Spectral gap of a quantum graph with ten vertices and 15 wires

The wires are AB, BC, BI, CD, CF, EF, EH of length 1; AG, CG, DE, DJ, EG, FG, FH of length 2; AH of length 3. The Hamiltonian is −d²/dx², with ψ continuous and outgoing slopes that add up to zero at each vertex, so λ₁ = 0. Bound the gap λ₂. How far does it fall when a wire is cut at its midpoint?

Bounds are rounded outwards (lower ones down, upper ones up). Percentages and ratios come from the printed bounds.

Cutting BI or DJ disconnects the graph, so rearrangement compares it only with an interval of the same length 24 (Nicaise): λ₂ ≥ π²/576 ≥ 0.0171.

From above, take ψ linear on each wire, with A = −3, B = −2, C = 1, D = 6, E = 0, F = −1, G = −2, H = −2, I = −2, J = 12.

wire | ℓ | ∫ψ′² | ∫ψ | ∫ψ²
AB | 1 | 1 | −5/2 | 19/3
AG | 2 | 1/2 | −5 | 38/3
AH | 3 | 1/3 | −15/2 | 19
BC | 1 | 9 | −1/2 | 1
BI | 1 | 0 | −2 | 4
CD | 1 | 25 | 7/2 | 43/3
CF | 1 | 4 | 0 | 1/3
CG | 2 | 9/2 | −1 | 2
DE | 2 | 18 | 6 | 24
DJ | 2 | 18 | 18 | 168
EF | 1 | 1 | −1/2 | 1/3
EG | 2 | 2 | −2 | 8/3
EH | 1 | 4 | −1 | 4/3
FG | 2 | 1/2 | −3 | 14/3
FH | 2 | 1/2 | −3 | 14/3
all | 24 | 265/3 | −1/2 | 796/3

With its mean removed, λ₂ ≤ (265/3)/(796/3 − (−1/2)²/24) = 8480/25471 ≤ 0.3330.

On all such functions, ∫ψ′² − 0.3∫ψ² has the diagonal (1.233, 2.7, 3, 1.5, 2.4, 2.4, 1.2, 1.233, 0.9, 0.3) and the off-diagonals −1.05 for ℓ = 1, −0.6 for ℓ = 2 and −0.4833 for ℓ = 3. Of its pivots 1.23, 1.81, 2.39, 1.04, 2.05, 0.890, −3.30, 2.11, 0.402, 0.045, one is negative, so these functions' gap exceeds 0.3. The rest of a general ψ vanishes at the vertices, adds its energy without a cross term, and costs at least π²/9. By Cauchy–Schwarz, 1/λ₂ ≤ 1/0.3 + 9/π², so λ₂ ≥ 0.2355. Dividing the wires into equal elements, the same two arguments give:

length | nodes | lower | upper | width/upper | time
1 | 19 | 0.2927 | 0.3018 | 3.0% | 2 ms
1/2 | 43 | 0.2940 | 0.2963 | 0.78% | 4 ms
1/4 | 91 | 0.29431 | 0.29487 | 0.19% | 8 ms
1/8 | 187 | 0.29438 | 0.29453 | 0.051% | 30 ms

On a wire of length ℓ, a solution of energy k² is fixed by its end values, which allows an exact count. The number of levels below k² is Σ⌊kℓ/π⌋ plus the number of negative Gaussian pivots of the vertex matrix with diagonal Σ cot kℓ and off-diagonals −1/sin kℓ.

Here every kℓ is below π, so only the pivots count.

k | pivots, A to J | count
0.54259 | 2.13, 3.21, 4.34, 1.85, 3.68, 1.45, −8.32, 3.55, 0.715, 3.9×10⁻⁵ | 1
0.5426 | 2.13, 3.21, 4.34, 1.85, 3.68, 1.45, −8.32, 3.55, 0.715, −3.9×10⁻⁶ | 2

The count alone gives 0.294403 ≤ λ₂ ≤ 0.294415, and its lower bound is 17 times the first one.

A cut only removes a constraint, so it cannot raise λ₂. The same count is repeated for each wire that lies on a loop.

cut | trial ψ at its vertices | new λ₂ ≥ | new λ₂ ≤ | change of midpoint
DE | 6, 0 | 0.18735 | 0.18736 | −36%
CD | 1, 6 | 0.12797 | 0.12798 | −57%
BC | −2, 1 | 0.16039 | 0.16040 | −46%
CG | 1, −2 | 0.26763 | 0.26764 | −9.1%
CF | 1, −1 | 0.25440 | 0.25441 | −14%
EG | 0, −2 | 0.27712 | 0.27713 | −5.9%
EH | 0, −2 | 0.23917 | 0.23918 | −19%
AB | −3, −2 | 0.21626 | 0.21627 | −27%
AG | −3, −2 | 0.24263 | 0.24264 | −18%
AH | −3, −2 | 0.22969 | 0.22970 | −22%
EF | 0, −1 | 0.29160 | 0.29161 | −0.95%
FG | −1, −2 | 0.28795 | 0.28796 | −2.2%
FH | −1, −2 | 0.28430 | 0.28432 | −3.4%

Among these, the largest fall is 57%, for CD.